A local average in the hard-core lattice gas on a two-dimensional net with coordination 4 and 5

The infinite net has sites A, B, C and D in each cell (x,y). The bonds are A–B, A–C, A–C(1,−1), A–D(0,−1), B–C(1,0), B–D, B–D(1,0), B–D(0,−1), C–D and their translates, where a bare letter means cell 0. Each site holds n = 0 or 1 particles. The Boltzmann weight has a factor (1 − nᵢnⱼ) for each bond. Bound ⟨nᵢ⟩ on site A, averaged over the lattice's symmetries, in any periodic Gibbs state.

Bounds are rounded outwards (lower ones down, upper ones up), and the gaps between them come from the printed numbers.

Averaging over lattice symmetries keeps a state Gibbs. In a Gibbs state any finite set of free sites has Boltzmann probabilities given its boundary (the Dobrushin–Lanford–Ruelle equations), but the boundary's distribution is unknown. So any quantity's average lies between its least and greatest conditional mean, and terms that average to zero by symmetry may be added to it first. The tables give these conditional means, with one boundary state for each distinct row of means, and in each ⟨X⟩ is the wanted average. Boundary states that break an exclusion, or leave the free sites no allowed state, cannot occur and are left out.

Let site 0 = A be free, with the boundary 1 = B, 2 = C, 3 = C(1,−1), 4 = D(0,−1). Take X = n₀ and Y = (n₂ + n₃)/2. By symmetry ⟨X⟩ = ⟨Y⟩.
boundary | odds 0:1 | X | Y | X − (X − Y) | X − (1/3)(X − Y)
0000 | 1:1 | 1/2 | 0 | 0 | 1/3
0001 | 1:0 | 0 | 0 | 0 | 0
0010 | 1:0 | 0 | 1/2 | 0.500 | 0.167
0110 | 1:0 | 0 | 1 | 1.000 | 1/3
X − (X − Y) is least at 0000 and 0001, so ⟨X⟩ ≥ 0. X − (1/3)(X − Y) is greatest at 0000 and 0110, so ⟨X⟩ ≤ 1/3.

Let sites 0 = A and 1 = C be free, with the boundary 2 = B, 3 = C(1,−1), 4 = D(0,−1), 5 = A(−1,1), 6 = B(−1,0), 7 = D. Take X = (n₀ + n₁)/2 and Y = (n₃ + n₅)/2. By symmetry ⟨X⟩ = ⟨Y⟩.
boundary | odds 00:01:10 | X | Y | X − (X − Y) | X − (1/7)(X − Y)
000000 | 1:1:1 | 1/3 | 0 | 0 | 2/7
000001 | 1:0:1 | 1/4 | 0 | 0 | 0.214
000100 | 1:0:1 | 1/4 | 1/2 | 0.500 | 2/7
001001 | 1:0:0 | 0 | 0 | 0 | 0
001100 | 1:0:0 | 0 | 1/2 | 0.500 | 0.071
010100 | 1:0:0 | 0 | 1 | 1.000 | 0.143
X − (X − Y) is least at 000000, 000001 and 001001, so ⟨X⟩ ≥ 0. X − (1/7)(X − Y) is greatest at 000000 and 000100, so ⟨X⟩ ≤ 2/7.

Using every such identity gives a linear program for the boundary states' probabilities. Each row below adds one set of free sites, which replaces any that it contains. Gaps are relative to |⟨nᵢ⟩|, which is 0.227 at the last row's midpoint.
region added | unknowns | ⟨nᵢ⟩ ≥ | ⟨nᵢ⟩ ≤ | gap | time
each single site | 19 | 0.099 | 0.334 | 104% | 0.01 s
A, C | 30 | 0.099 | 0.270 | 75% | 0.01 s
A, B | 54 | 0.166 | 0.261 | 42% | 0.03 s
D(0,−1), B | 96 | 0.166 | 0.254 | 39% | 0.04 s
A, B, C(1,0) | 106 | 0.192 | 0.253 | 27% | 0.04 s
A, B, C | 160 | 0.202 | 0.253 | 22% | 0.06 s
A, B, C(1,0), A(0,1) | 202 | 0.203 | 0.243 | 18% | 0.06 s
A, B, C, D, A(0,1) | 234 | 0.203 | 0.243 | 18% | 0.09 s
A, B, C, D, C(1,0), A(0,1) | 118 | 0.203 | 0.243 | 18% | 0.03 s
A, B, C, D, A(1,0), C(1,0), A(0,1) | 554 | 0.217 | 0.236 | 8.4% | 0.6 s

In row 10, the range is [0.000, 0.501] from one region and its own symmetries alone, [0.184, 0.253] with identities between single sites and [0.213, 0.240] with some of those between pairs. With an added weight w^(nᵢ) for each site, row 10 gives [0.203, 0.217] at w = 4/5, [0.209, 0.224] at w = 7/8, [0.226, 0.247] at w = 8/7 and [0.232, 0.255] at w = 5/4.